Testing the harmonic approximation for a well between two plateaus

(a) A particle on the line has H = −d²/dx² + V with V = −9 tanh⁴x − (1/2) tanh³x + 20 tanh²x (ħ²/2m = 1). E₀ is its lowest energy. Let C be the estimate of E₀ from the harmonic approximation at the minimum of V. Prove or refute the claim E₀ ≥ C.
(b) As in (a), with V = −9 tanh⁴x − (1/2) tanh³x + 36 tanh²x.
(c) As in (a), with V = −9 tanh⁴x − (1/2) tanh³x + 60 tanh²x.

Bounds are rounded outwards (lower ones down, upper ones up), and in the proof C is rounded towards E₀. Gaps and percentages come from the rounded numbers as printed.

(a) Put t = tanh x ∈ (−1, 1), so that t′ = 1 − t² and V = −9t⁴ − t³/2 + 20t², which tends to 23/2 on the left and 21/2 on the right.

V has its least value 0 at t = 0, where its second derivative in x is 40. So C = √20 = 2√5 > 4.472.

Take ψ = φ = sech³x, so that ψ′/φ = −3t. Averaging over the normalized φ², (n + 6)⟨tⁿ⁺¹⟩ = n⟨tⁿ⁻¹⟩, so ⟨t²⟩ = 1/7, ⟨t³⟩ = 0 and ⟨t⁴⟩ = 1/21. Then
  kinetic = ⟨9t²⟩ = 9/7
  potential = ⟨−9t⁴ − t³/2 + 20t²⟩ = −3/7 + 20/7 = 17/7
and E₀ ≤ 9/7 + 17/7 = 26/7 < 3.715. That is less than C, so the claim is false.

A valid lower bound. For real W(x), integrating ‖ψ′ + Wψ‖² by parts gives H = A†A + U, with A = d/dx + W and U = V + W′ − W². As A†A ≥ 0, E₀ ≥ inf U, and a number lies under U if the difference can be written with no negative term. With W = bt³ + at, U = −b²t⁶ − (2ab + 3b + 9)t⁴ − t³/2 + (−a² − a + 3b + 20)t² + a, and inf U is largest near a = 3.65 and b = −1.03. For W = 73t/20 − 21t³/20,
  W′ = 63t⁴/20 − 34t²/5 + 73/20 and W² = 441t⁶/400 − 1533t⁴/200 + 5329t²/400
  U = −441t⁶/400 + 363t⁴/200 − t³/2 − 49t²/400 + 73/20
  U − 109/30 = (t − 1/3)²[(t + 1/6)²[(1 − t)(441t/400 + 147/100) + 209/1600] + (7t/300 + 2111/57600)] + (31/4050 − t/150) ≥ 0
so E₀ ≥ 109/30 > 3.633.

So 3.633 ≤ E₀ ≤ 3.715, a gap of 2.2% of the zero-point energy. Numerically (uncertified) E₀ ≈ 3.6880. On the same scale the lower bound misses it by 1.5%, and the upper by 0.73%. C ≈ 4.4721 lies above the numerical E₀ by 21% of that scale.

(b) Put t = tanh x ∈ (−1, 1), so that t′ = 1 − t² and V = −9t⁴ − t³/2 + 36t², which tends to 55/2 on the left and 53/2 on the right.

V has its least value 0 at t = 0, where its second derivative in x is 72. So C = 6.

Take ψ = φ = sech⁵x, so that ψ′/φ = −5t. Averaging over the normalized φ², (n + 10)⟨tⁿ⁺¹⟩ = n⟨tⁿ⁻¹⟩, so ⟨t²⟩ = 1/11, ⟨t³⟩ = 0 and ⟨t⁴⟩ = 3/143. Then
  kinetic = ⟨25t²⟩ = 25/11
  potential = ⟨−9t⁴ − t³/2 + 36t²⟩ = −27/143 + 36/11 = 441/143
and E₀ ≤ 25/11 + 441/143 = 766/143 < 5.357. That is less than C, so the claim is false.

A valid lower bound. With W = at, U = −9t⁴ − t³/2 + (−a² − a + 36)t² + a, and inf U is largest near a = 4.67. For W = 14t/3,
  W′ = 14/3 − 14t²/3 and W² = 196t²/9
  U = −9t⁴ − t³/2 + 86t²/9 + 14/3
  U − 14/3 = −9t⁴ − t³/2 + 86t²/9 = t²(1 − t)(9t + 19/2) + t²/18 ≥ 0
so E₀ ≥ 14/3 > 4.666.

So 4.666 ≤ E₀ ≤ 5.357, a gap of 13% of the zero-point energy. Numerically (uncertified) E₀ ≈ 5.3520. On the same scale the lower bound misses it by 13%, and the upper by 0.093%. C = 6 lies above the numerical E₀ by 12% of that scale.

(c) Put t = tanh x ∈ (−1, 1), so that t′ = 1 − t² and V = −9t⁴ − t³/2 + 60t², which tends to 103/2 on the left and 101/2 on the right.

V has its least value 0 at t = 0, where its second derivative in x is 120. So C = √60 = 2√15 > 7.7459.

Take ψ = φ = sech⁷x, so that ψ′/φ = −7t. Averaging over the normalized φ², (n + 14)⟨tⁿ⁺¹⟩ = n⟨tⁿ⁻¹⟩, so ⟨t²⟩ = 1/15, ⟨t³⟩ = 0 and ⟨t⁴⟩ = 1/85. Then
  kinetic = ⟨49t²⟩ = 49/15
  potential = ⟨−9t⁴ − t³/2 + 60t²⟩ = −9/85 + 4 = 331/85
and E₀ ≤ 49/15 + 331/85 = 1826/255 < 7.1608. That is less than C, so the claim is false.

A valid lower bound. With W = at, U = −9t⁴ − t³/2 + (−a² − a + 60)t² + a, and inf U is largest near a = 6.62. For W = 33t/5,
  W′ = 33/5 − 33t²/5 and W² = 1089t²/25
  U = −9t⁴ − t³/2 + 246t²/25 + 33/5
  U − 33/5 = −9t⁴ − t³/2 + 246t²/25 = t²(1 − t)(9t + 19/2) + 17t²/50 ≥ 0
so E₀ ≥ 33/5 = 6.6.

So 6.6000 ≤ E₀ ≤ 7.1608, a gap of 7.8% of the zero-point energy. Numerically (uncertified) E₀ ≈ 7.16015. On the same scale the lower bound misses it by 7.8%, and the upper by 0.0091%. C ≈ 7.74597 lies above the numerical E₀ by 8.2% of that scale.